Stark shift of dimethyl diselenide at 8 kV/cm

Treat dimethyl diselenide (SMILES C[Se][Se]C), with the dihedral C–Se–Se–C near 90°, as a rigid rotor with principal axes a, b and c, ignoring nuclear spin and any torsion or inversion (whose tunnelling can average away a component of a real dipole). Its calculated dipole (B3LYP/def2-SVPD) is 1.83 D along the b axis. With no angular momentum about the field, a state is a function of the field's direction n = (x, y, z) in the frame (a, b, c). In GHz, with its rounded rotational constants, a coupling of 0.5034 per D·kV/cm and L = −i n×∇ on the unit sphere,

H = 5.144 L_x² + 1.411 L_y² + 1.368 L_z² − 7.37y.

Bound its lowest eigenvalue E, and how well 8 kV/cm orients the dipole. All claims are about this model, not about experiment.

Bounds, including derived ones and any figure marked "at least", are rounded outwards (lower ones down, upper ones up). Gaps and percentages come from the printed bounds.

The field term alone gives E ≥ −7.37. To use the kinetic energy, take Barta's bound E ≥ min Hψ/ψ with ψ = exp(k·n). The linear part of this local energy is (6.512k_y − 7.37)y, when k_x = k_z = 0, and the rest is −5.144(n×k)_x² − 1.411(n×k)_y² − 1.368(n×k)_z². Cancelling the linear part, with k ≈ (0, 1.13, 0), proves E ≥ −6.59. The better choice k = (0, 0.7, 0) has

Hψ/ψ ≈ −2.812y − 0.67x² − 2.521z².

Add 2.53(x² + y² + z² − 1), which is zero, and complete the squares:

1.86x² + 2.53(y − 0.5557)² + 0.00944z² − 3.311.

Done in exact fractions, this gives E ≥ −3.32.

From above, k = (0, 0.9, 0) has |⟨n⟩| = coth 2|k| − 1/(2|k|) = 0.500627, with |k| = 0.900000, and energy (0.500627/0.900000)(3.256·0.9² − 7.37·0.9). Hence E ≤ −2.222.

For a convergent ladder, keep the spherical harmonics up to J, and within the rest replace the field term by its minimum, −7.37. That lowers H and leaves only shell J + 1 coupled; higher shells lie above 1.368(J + 2)(J + 3) − 7.37. At J = 0 the coupled levels solve E = −7.37²/[3(−0.858 − E)], the rest of shell 1 lies at −4.591 and −0.815, and the bound is the least of all these.

J | lower | Ritz (upper) | gap/|E| | time
0 | −4.8 | 0 | 212% | 4 ms
1 | −2.48 | −2.10 | 17% | 4 ms
2 | −2.2697 | −2.2618 | 0.35% | 5 ms
3 | −2.267251 | −2.267157 | 0.0041% | 7 ms
4 | −2.2672313 | −2.2672307 | 2.6×10⁻⁵% | 8 ms
5 | −2.2672313 | −2.2672312 | 4.4×10⁻⁶% | 9 ms

So the exponentials miss E by 46% from below and 2.0% from above, and the ladder passes them at J = 1 and J = 2. Second-order perturbation theory, −(7.37²/6.512)/3 = −2.780, is too low by at least 0.51. Harmonic libration about the field, with quanta 4.490 and 8.708, gives half their sum less 7.37, or −0.771, too high by at least 1.4.

E is concave in the field, and its slope against the relative field is −7.37⟨cos⟩, for the angle between dipole and field. At 7.92 and 8.08 kV/cm it is at least −2.22885 and −2.30581, against at most −2.26723 midway. So (−2.22885 + 2.26723)/0.01 ≤ 7.37⟨cos⟩ ≤ (−2.26723 + 2.30581)/0.01, and for dimethyl diselenide ⟨cos⟩ lies in [0.5207, 0.5235]. The next eigenvalue of this H, 2.779 above E without a field, lies in [1.667653, 1.667654] by the last row's matrices, which is 3.93488 to 3.93489 above it.

Gaps and ratios use the printed bounds unless stated. Intermediate decimals and uncertified values are each rounded from full precision. The comparisons with E use the table's best bounds, which are tighter than the worked exponentials'.